Ground-state bootstrap of two coupled Kerr oscillators with two-photon driving

Bosonic modes a and b have, with no cut-off on the number of quanta,
  H = a†²a² + 0.5(a†² + a²) + 0.5b†²b² − b†b + 0.5(a†b† + ab).
Bound its lowest eigenvalue E₀ on both sides.

Bounds, including derived ones, are rounded outwards (lower ones down, upper ones up). Widths and growth factors come from the printed numbers, and keep two significant digits.

Means are taken in a ground state, averaged over (a, b) → (−a, −b) and complex conjugation, so they are real. The equations of motion are
  [a, H] = 2a†a² + a† + 0.5b†
  [b, H] = b†b² + 0.5a† − b
Stationarity, ⟨[O, H]⟩ = 0, gives
  O = a²: 4⟨a†a³⟩ + 2⟨a²⟩ + 2⟨a†a⟩ + ⟨b†a⟩ + 1 = 0
  O = a†b: −2⟨a†b†a²⟩ + ⟨b†²ab⟩ + 0.5⟨a²⟩ − ⟨ab⟩ − ⟨b†a⟩ − 0.5⟨b²⟩ = 0
  O = ab: 2⟨a†a²b⟩ + ⟨b†ab²⟩ + 0.5⟨a†a⟩ − ⟨ab⟩ + ⟨b†a⟩ + 0.5⟨b†b⟩ + 0.5 = 0
  O = b²: 2⟨b†b³⟩ + ⟨b†a⟩ − ⟨b²⟩ = 0
No operator lowers the ground energy, so ⟨O†[H, O]⟩ ≥ 0:
  O = a: −2⟨a†²a²⟩ − ⟨a²⟩ − 0.5⟨ab⟩ ≥ 0
  O = a†: 2⟨a†²a²⟩ + ⟨a²⟩ + 4⟨a†a⟩ + 0.5⟨ab⟩ ≥ 0
  O = b: −⟨b†²b²⟩ − 0.5⟨ab⟩ + ⟨b†b⟩ ≥ 0
  O = b†: ⟨b†²b²⟩ + 0.5⟨ab⟩ + ⟨b†b⟩ − 1 ≥ 0
  O = a†a: −2⟨a²⟩ − 0.5⟨ab⟩ ≥ 0
  O = a†b: 2⟨a†²b†a²b⟩ − ⟨a†b†²ab²⟩ − 0.5⟨a†a²b⟩ + ⟨b†a²b⟩ + 5⟨a†b†ab⟩ + 0.5⟨b†ab²⟩ − ⟨b†²b²⟩ − ⟨ab⟩ + ⟨b†b⟩ ≥ 0

For a short certificate, H equals −2.67 + Σ v†Gv, where the positive pivots of G's Gaussian elimination show that it is a sum of squares:
  v = (ab, a², b†b, b†a, a†a, 1), G = [0.22, 0, 0, 0, −0.14, 0.477; 0, 0.87, 0, 0.14, 0, 0.52; 0, 0, 0.5, 0, −0.1225, −0.788; 0, 0.14, 0, 0.025, 0, 0.075; −0.14, 0, −0.1225, 0, 0.13, −0.1219; 0.477, 0.52, −0.788, 0.075, −0.1219, 2.6602], pivots ≈ 0.22, 0.87, 0.50, 0.0025, 0.011, 0.031
    v†Gv = a†²a² + 0.5b†²b² + 0.52(a†² + a²) − 0.0888a†a + 0.477(a†b† + ab) + 0.075(a†b + b†a) − 1.076b†b + 2.6602
  v = (b, a, a†), G = [0.076, −0.075, 0.023; −0.075, 0.079, −0.02; 0.023, −0.02, 0.0098], pivots ≈ 0.076, 0.0050, 0.0014
    v†Gv = −0.02(a†² + a²) + 0.0888a†a + 0.023(a†b† + ab) − 0.075(a†b + b†a) + 0.076b†b + 0.0098
So E₀ ≥ −2.67.

By themselves, squares O†O with O above degree 2 add nothing, since their leading terms can't cancel. They count in the rows that impose both ⟨O†O⟩ ≥ 0 and ⟨O†[H, O]⟩ ≥ 0. The table has the least and greatest ⟨H⟩ that the constraints allow, for all O up to a degree, from exactly checked semidefinite duals. The width between them is relative to 0.630, the best upper bound's gain over the best coherent state, whose energy is about −1.639.

constraints | free moments | lower | upper | width | seconds
squares only | 25 | −2.296 | none | — | 0.03
both, degree 2 | 35 | −2.296 | −0.773 | 2.4 | 0.1
both, degree 3 | 76 | −2.2773 | −2.079 | 0.31 | 0.6
both, degree 4 | 138 | −2.26888893 | −2.209 | 0.095 | 5
both, degree 5 | 225 | −2.268888692 | −2.268888691 | 1.6×10⁻⁹ | 52

A trial state with 30 oscillator states a mode gives E₀ ≤ −2.268888691. With constraints left out at degree 4, each bound's distance from the opposite end of the best interval, [−2.268888692, −2.268888691], grows by the factor in brackets:

restriction | lower | upper
O above degree 2 only annihilates | −2.289 (×84000) | −1.544 (×12)
O above degree 2 has at most one creation operator | −2.26954 (×2700) | −2.044 (×3.8)
no O above degree 2 mixes modes | −2.2765 (×32000) | −1.652 (×10)
⟨O†[H, O]⟩ ≥ 0 only to degree 3, stationarity kept | −2.26888893 (×1.0) | −2.208 (×1.0)
⟨O†O⟩ only to degree 3 | −2.26934 (×1900) | −2.179 (×1.5)

With ⟨H⟩ at most the trial state's energy, the constraints bound other means, beside uncertified values.

mean of | certified at degree 4 | an optimum with squares only
a†a | [0.91895, 0.91898] | 0.93
b†b | [1.76040, 1.76044] | 1.78
a†²a² | [0.52766, 0.52768] | 0.54
a†² + a² | [−1.27929, −1.27927] | −1.32
a†b + b†a | [1.43254, 1.43256] | 1.52
a†b† + ab | [−2.53715, −2.53714] | −2.52
a†b†ab | [1.91604, 1.91607] | 1.89

The best coherent state, rounded to a = 0.9i and b = 1.2i, gives E₀ ≤ −1.637. On the Fock states |0, 1⟩, |1, 2⟩, |2, 1⟩, |2, 3⟩, |3, 2⟩,
  H = [−1, 0.5√2, 0.5√2, 0, 0; 0.5√2, −1, 0, 0.5√6, 0.5√6; 0.5√2, 0, 1, 0, 0.5√6; 0, 0.5√6, 0, 2, 0; 0, 0.5√6, 0.5√6, 0, 5],
and the vector (−0.76, 1, 0.25, −0.29, −0.21) gives E₀ ≤ −2.16. The ratio ⟨a†²a²⟩/⟨a†a⟩² is in [0.6248, 0.6249], so the number distribution is narrower than Poisson's. The covariance of a†a and b†b is positive, in [0.29823, 0.29836].